Temple and Schur bounds for Fe₅ as a bow tie

All 5 sites are Fe³⁺ (s = 5/2). H = Σ J Sᵢ·Sⱼ over 6 bonds (model values, cm⁻¹):
J = 22 on 1–5
J = 20 on 1–2, 1–3, 1–4, 2–3, 4–5
Bound E(S), the lowest energy of total spin S, and find the ground state's spin.

Bounds are rounded outwards (lower ones down, upper ones up), and the squared elements w and the terms of Schur's sum are rounded up. Errors and differences come from the printed numbers.

With S(…) summing spins, H is H₀ = 20 S₂·S₃ + 20 S₄·S₅ + 20 S₁·S(2,3,4,5) plus V = 2 S₁·S₅. If S(2,3), S(4,5) and S(2,3,4,5) have spins a, b and c, H₀ has Kambe's levels ε = 10 a(a+1) + 10 b(b+1) − 10 c(c+1) + 10 S(S+1) − 437.5. Also 2 S₁·S₅ ≥ −2×(5/2)×(5/2 + 1) = −17.5.

By Weyl, a sector's nth level is at least its nth ε − 17.5; ρ is this bound for n = 2. Its first Kambe state has ⟨H⟩ = η ≥ E, where each bond of V adds J × projection factors × the dot product of the groups it joins. V's squared elements w to other states follow from 6j symbols, and only nonzero ones are listed. Temple gives E ≥ η − Σw/(ρ − η) if η < ρ. The Schur complement gives E ≥ L if L < ρ and Σ w/(ε − 17.5 − L) ≤ η − L.

S = 3/2, 84 multiplets: (a, b, c) = (2, 2, 4) at ε = −480, (1, 3, 4) at −460, (3, 1, 4) at −460, (1, 2, 3) at −440, …
  η = −480 + 2×(1/4)×(−25/2) = −486.25, and ρ = −477.5.
  To (2, 1, 3) at −440: w = 2²×27/7 < 15.43
  To (2, 3, 4) at −420: w = 2²×3375/896 < 15.07
  To (2, 2, 3) at −400: w = 2²×135/448 < 1.206
  To (2, 3, 3) at −340: w = 2²×243/6272 < 0.155
  Temple: E ≥ −486.25 − 31.861/8.75 ≥ −489.892.
  Schur: L = −487.094 works, as 15.43/29.594 + 15.07/49.594 + 1.206/69.594 + 0.155/129.594 ≤ 0.5214 + 0.3039 + 0.0174 + 0.0012 = 0.8439 ≤ 0.844.

S = 5/2, 111 multiplets: (a, b, c) = (2, 3, 5) at ε = −470, (3, 2, 5) at −470, (2, 2, 4) at −430, (1, 4, 5) at −430, …
  η = −470 + 2×(3/10)×(−15) = −479. The lowest ε is degenerate, so Weyl's E ≥ −487.5 stands.

S = 1/2, 45 multiplets: (a, b, c) = (1, 2, 3) at ε = −470, (2, 1, 3) at −470, (1, 1, 2) at −450, (0, 2, 2) at −430, …
  η = −470 + 2×(1/3)×(−10) = −1430/3, between −476.6667 and −476.6666. The lowest ε is degenerate, so Weyl's E ≥ −487.5 stands.

Diagonalization certifies −486.86381 ≤ E(3/2) ≤ −486.86380. Errors from that upper end, relative to η − E ≈ −486.25 + 486.8638 = 0.6138, with Schur and Ritz keeping the lowest Kambe states exactly:
  Weyl: ≥ −497.5 (1733%)
  Temple: ≥ −489.892 (493%)
  1 to 3 states: ≥ −487.094 (38%), ≤ −486.25 (100%)
  5 states: ≥ −486.916 (8.5%), ≤ −486.602 (43%)
  17 states: ≥ −486.86402 (0.036%), ≤ −486.8613 (0.41%)
Second-order perturbation theory, −486.25 − 15.43/40 − 15.07/60 − 1.206/80 − 0.155/140 ≈ −486.903, is too low by 6.4% of η − E.

For other spins Weyl gives E(7/2) ≥ −477.5 from (3, 3, 6), E(9/2) ≥ −447.5 from (3, 4, 7), E(11/2) ≥ −417.5 from (4, 4, 8), and no less for the rest. That leaves S = 1/2, 3/2 and 5/2 open. With every sector diagonalized, E(3/2) ≤ −486.8638 and any other spin has E ≥ −479.4956, so 3/2 is lowest, by at least 7.3682 cm⁻¹.